A separable force with a repulsive part

(a) An s wave u(r), with u(0) = 0, has the energy ∫u′² − g(∫Au)² + h(∫Bu)², where A = e^(−2r), B = e^(−4r), g = 60 and h = 6. Enclose its lowest energy E₀.
(b) As in (a), with h = 100.

Bounds are rounded outwards (lower ones down, upper ones up), and the test's values are rounded towards 1. Gaps and percentages come from the rounded numbers as printed.

(a) Dropping both positive terms, E₀ ≥ −g∫A² = −60(1/4) = −15. To keep the kinetic energy, let [·, ·] be the form of the inverse of κ² − d²/dr², so that [e^(−ar), e^(−br)] = 1/((a + b)(a + κ)(b + κ)). By Cauchy–Schwarz, E₀ ≥ −κ² exactly when g([A, A] − [A, B]²/(1/h + [B, B])) ≤ 1.

Without the repulsion, κ = 2 passes, as g[A, A] = 60(1/64) = 15/16 ≤ 1. So E₀ ≥ −4.

At κ = 15/8, [A, A] = 16/961, [A, B] = 32/4371 and [B, B] = 8/2209. The test gives 60(16/961 − (32/4371)²/(2257/13254)) ≤ 0.981, so E₀ ≥ −225/64.

At κ = 7/4, [A, A] = 4/225, [A, B] = 8/1035 and [B, B] = 2/529. The test gives 60(4/225 − (8/1035)²/(541/3174)) ≥ 1.045, so E₀ < −49/16.

So −3.52 ≤ E₀ ≤ −3.06, a gap of 14% of the binding energy. Numerically (uncertified) E₀ ≈ −3.370. On the same scale the lower bounds −15.00, −4.00 and −3.52 miss it by 345%, 19% and 4.5%, and the upper by 9.2%.

(b) Dropping both positive terms, E₀ ≥ −g∫A² = −60(1/4) = −15.

Without the repulsion, κ = 2 passes, as g[A, A] = 60(1/64) = 15/16 ≤ 1. So E₀ ≥ −4.

At κ = 4/3, [A, A] = 9/400, [A, B] = 3/320 and [B, B] = 9/2048. The test gives 60(9/400 − (3/320)²/(737/51200)) ≤ 0.984, so E₀ ≥ −16/9.

At κ = 5/4, [A, A] = 4/169, [A, B] = 8/819 and [B, B] = 2/441. The test gives 60(4/169 − (8/819)²/(641/44100)) ≥ 1.026, so E₀ < −25/16.

So −1.778 ≤ E₀ ≤ −1.562, a gap of 13% of the binding energy. Numerically (uncertified) E₀ ≈ −1.6918. On the same scale the lower bounds −15.000, −4.000 and −1.778 miss it by 787%, 136% and 5.1%, and the upper by 7.7%.